Where Temple's bound loses for ¹Σg⁺, ³Σu⁺ and ¹Σu⁺ in Be₂⁶⁺ at R = 2.5 bohr

Two electrons move in the continuum around fixed nuclei: Be(1) and Be(2) are a distance R apart, where R = 2.5. In atomic units Ĥ = h₁ + h₂ + 1/r₁₂, with h = −∇²/2 − 4/r_Be(1) − 4/r_Be(2). Energies omit the nuclear repulsion, 16/2.5 = 6.4. The point group is D∞h, of whose rotations about the z axis only multiples of 45° are used to sort the states. In each of the sectors ¹Σg⁺ (totally symmetric), ³Σu⁺ (transforming like z) and ¹Σu⁺, the levels are E₀ ≤ E₁ ≤ …, with each multiplet counted once. How is a trial function's residual spread over kinetic energy, and what does weighting it gain?

Bounds are rounded outwards (lower ones and ρ down, upper ones up), and gaps and percentages come from the printed numbers. Gaps, w and w·m are rounded up, and shares of ‖r‖² down.

Certified lower bounds on the levels of h include −9.611 (1σg), −9.600 (1σu), −4.371 (2σg) and −3.276 (3σg). Their sums bound the levels of Ĥ, as the repulsion is positive. Bazley's projection, 1/r₁₂ ≥ (Q r₁₂ Q)⁻¹ with Q spanned by the pairs of 34 orbitals, restores part of it:

sector | some low configurations without repulsion | Bazley's E₀ ≥ | Bazley's E₁ ≥
¹Σg⁺ | (1σg)² −19.222, (1σu)² −19.200, 1σg 2σg −13.982 | −18.808 | −17.092
³Σu⁺ | 1σg 1σu −19.211, 1σu 2σg −13.971, 1σu 3σg −12.876 | −18.808 | −13.292
¹Σu⁺ | 1σg 1σu −19.211, 1σu 2σg −13.971, 1σu 3σg −12.876 | −17.092 | −13.249

For a normalized ψ of K symmetrized correlated Gaussians, λ = ⟨Ĥ⟩ is an upper bound and r = (Ĥ − λ)ψ is the residual. If λ < ρ ≤ E₁, then (Ĥ − E₀)(Ĥ − ρ) ≥ 0, which gives Temple's E₀ ≥ λ − ‖r‖²/(ρ − λ). Even with half its kinetic energy, h is certified to stay above −21. So with T the electrons' kinetic energy and any s > 0, Ĥ + c ≥ (T + s)/2 for c = 42 + s/2. Dividing the product by Ĥ + c discounts the residual's short wavelengths, and gives the weighted bound E₀ ≥ λ − μ(ρ + c)/(ρ − λ) for a certified μ ≥ 2⟨r|(T + s)⁻¹|r⟩. Both norms are rounded up far enough to cover the rounding of λ.

Both norms come from m(t) = ⟨r|exp(−tT)|r⟩, in which kinetic energies above about 1/t are damped: ‖r‖² = m(0), and μ must be at least 2∫exp(−st)m(t)dt over t > 0. That integrand is convex, so trapezoids overestimate it, and any μ ≥ Σ w·m will do. The weight w is exp(−st) times the lengths of the intervals beside t, with 2/s for the unbounded one. Each sector's first table has m for several bases, and that sum for the largest, all rounded up. Its second compares some smaller bases' gaps with their error, estimated by the height δ of their λ above the best one.

¹Σg⁺ has ρ = −17.092, s = 10 and c = 47:

t | m, K = 4 | m, K = 16 | m, K = 64 | w | w·m
0 | 92.0 | 12.6 | 1.79 | 2.00×10⁻⁷ | 3.58×10⁻⁷
2×10⁻⁷ | not computed | not computed | 0.254 | 1.00×10⁻⁶ | 2.54×10⁻⁷
1×10⁻⁶ | not computed | not computed | 0.0394 | 4.80×10⁻⁶ | 1.90×10⁻⁷
5×10⁻⁶ | not computed | 3.46 | 0.00895 | 1.90×10⁻⁵ | 1.71×10⁻⁷
2×10⁻⁵ | not computed | 1.01 | 0.00287 | 9.50×10⁻⁵ | 2.73×10⁻⁷
0.0001 | 50.6 | 0.220 | 0.000623 | 0.000480 | 3.00×10⁻⁷
0.0005 | 21.9 | 0.0472 | 0.000128 | 0.00190 | 2.44×10⁻⁷
0.002 | 5.27 | 0.0113 | 3.39×10⁻⁵ | 0.00932 | 3.16×10⁻⁷
0.01 | 0.958 | 0.00218 | 7.05×10⁻⁶ | 0.0435 | 3.07×10⁻⁷
0.05 | 0.0995 | 0.000460 | 1.32×10⁻⁶ | 0.116 | 1.54×10⁻⁷
0.2 | 0.0148 | 9.32×10⁻⁵ | 1.90×10⁻⁷ | 0.0474 | 9.01×10⁻⁹

The sum is at most 2.58×10⁻⁶. With μ = 2.58×10⁻⁶ and λ = −18.8043529 the gap is 2.58×10⁻⁶·29.908/1.7123529 ≤ 0.0000451, against Temple's 1.79/1.7123529 ≤ 1.05. So E₀ ∈ [−18.8043980, −18.8043529].

K | λ | δ | ‖r‖² | μ | Temple gap/δ | weighted gap/δ
1 | −17.284 | 1.52 | 159 | 2.75 | 545 | 282
2 | −18.460 | 0.344 | 138 | 0.756 | 293 | 48
4 | −18.726 | 0.0784 | 92.0 | 0.179 | 718 | 42
8 | −18.7998 | 0.00455 | 29.4 | 0.0113 | 3784 | 43

³Σu⁺ has ρ = −13.292, s = 10 and c = 47:

t | m, K = 4 | m, K = 16 | m, K = 64 | w | w·m
0 | 92.0 | 12.5 | 1.66 | 5.00×10⁻⁸ | 8.30×10⁻⁸
5×10⁻⁸ | not computed | not computed | 0.618 | 2.00×10⁻⁷ | 1.24×10⁻⁷
2×10⁻⁷ | not computed | not computed | 0.204 | 9.50×10⁻⁷ | 1.94×10⁻⁷
1×10⁻⁶ | not computed | not computed | 0.0288 | 4.80×10⁻⁶ | 1.39×10⁻⁷
5×10⁻⁶ | not computed | 3.43 | 0.00513 | 1.90×10⁻⁵ | 9.75×10⁻⁸
2×10⁻⁵ | not computed | 0.993 | 0.00170 | 9.50×10⁻⁵ | 1.62×10⁻⁷
0.0001 | 50.6 | 0.217 | 0.000494 | 0.000480 | 2.38×10⁻⁷
0.0005 | 21.9 | 0.0466 | 0.000104 | 0.00190 | 1.98×10⁻⁷
0.002 | 5.27 | 0.0111 | 2.24×10⁻⁵ | 0.00932 | 2.09×10⁻⁷
0.01 | 0.957 | 0.00206 | 3.78×10⁻⁶ | 0.0435 | 1.65×10⁻⁷
0.05 | 0.0994 | 0.000409 | 5.69×10⁻⁷ | 0.116 | 6.61×10⁻⁸
0.2 | 0.0145 | 7.01×10⁻⁵ | 7.43×10⁻⁸ | 0.0474 | 3.53×10⁻⁹

The sum is at most 1.68×10⁻⁶. With μ = 1.68×10⁻⁶ and λ = −18.8042717 the gap is 1.68×10⁻⁶·33.708/5.5122717 ≤ 0.0000103, against Temple's 1.66/5.5122717 ≤ 0.302. So E₀ ∈ [−18.8042820, −18.8042717].

K | λ | δ | ‖r‖² | μ | Temple gap/δ | weighted gap/δ
1 | −17.284 | 1.52 | 159 | 2.75 | 26 | 15
2 | −18.460 | 0.344 | 138 | 0.756 | 78 | 14
4 | −18.726 | 0.0783 | 92.0 | 0.179 | 216 | 14
8 | −18.7997 | 0.00457 | 29.4 | 0.0112 | 1168 | 15
16 | −18.80401 | 0.000262 | 12.5 | 0.000661 | 8656 | 15

¹Σu⁺ has ρ = −13.249, s = 10 and c = 47:

t | m, K = 8 | m, K = 32 | m, K = 128 | w | w·m
0 | 39.6 | 5.30 | 1.18 | 5.00×10⁻⁸ | 5.90×10⁻⁸
5×10⁻⁸ | not computed | not computed | 0.353 | 2.00×10⁻⁷ | 7.06×10⁻⁸
2×10⁻⁷ | not computed | not computed | 0.0965 | 9.50×10⁻⁷ | 9.17×10⁻⁸
1×10⁻⁶ | not computed | not computed | 0.0131 | 4.80×10⁻⁶ | 6.29×10⁻⁸
5×10⁻⁶ | not computed | 0.530 | 0.00266 | 1.90×10⁻⁵ | 5.06×10⁻⁸
2×10⁻⁵ | 21.6 | 0.227 | 0.000889 | 9.50×10⁻⁵ | 8.45×10⁻⁸
0.0001 | 9.38 | 0.0860 | 0.000302 | 0.000480 | 1.45×10⁻⁷
0.0005 | 2.14 | 0.0213 | 9.79×10⁻⁵ | 0.00190 | 1.87×10⁻⁷
0.002 | 0.625 | 0.00517 | 3.26×10⁻⁵ | 0.00932 | 3.04×10⁻⁷
0.01 | 0.105 | 0.00112 | 6.02×10⁻⁶ | 0.0435 | 2.62×10⁻⁷
0.05 | 0.0164 | 0.000185 | 5.88×10⁻⁷ | 0.116 | 6.83×10⁻⁸
0.2 | 0.00284 | 2.58×10⁻⁵ | 7.04×10⁻⁸ | 0.0474 | 3.34×10⁻⁹

The sum is at most 1.39×10⁻⁶. With μ = 1.40×10⁻⁶ and λ = −16.8674104 the gap is 1.40×10⁻⁶·33.751/3.6184104 ≤ 0.0000131, against Temple's 1.18/3.6184104 ≤ 0.327. So E₀ ∈ [−16.8674235, −16.8674104].

K | λ | δ | ‖r‖² | μ | Temple gap/δ | weighted gap/δ
2 | −16.527 | 0.340 | 119 | 0.711 | 107 | 22
4 | −16.776 | 0.0914 | 83.2 | 0.200 | 258 | 21
8 | −16.857 | 0.0104 | 39.6 | 0.0239 | 1055 | 21
16 | −16.8662 | 0.00121 | 17.4 | 0.00273 | 3975 | 21
32 | −16.86731 | 0.000100 | 5.30 | 0.000260 | 14648 | 24

At most 2.72 m(t) of ‖r‖² can lie at kinetic energies T < 1/t, so the rest lies higher. That share is shown for the largest basis, using a lower bound on its ‖r‖². The table also gives the factors by which the error and the two norms fall as K grows, and the enclosure's width relative to the ionization energy (the ion's ground energy, from a separate trial function, less this level's upper bound: −9.609 + 18.804 = 9.195 for ¹Σg⁺, −9.609 + 18.804 = 9.195 for ³Σu⁺, −9.609 + 16.867 = 7.258 for ¹Σu⁺).

sector | share of ‖r‖² | K | δ falls by | μ by | ‖r‖² by | width | seconds for the largest basis
¹Σg⁺ | 1 − 2.72·0.0394/1.77 ≥ 93% at T > 1000000 | 2 → 8 | 76 | 67 | 4.7 | 0.00049% | 5.0
³Σu⁺ | 1 − 2.72·0.0288/1.65 ≥ 95% at T > 1000000 | 4 → 16 | 299 | 271 | 7.4 | 0.00011% | 5.1
¹Σu⁺ | 1 − 2.72·0.0965/1.17 ≥ 77% at T > 5000000 | 8 → 32 | 104 | 92 | 7.5 | 0.00018% | 13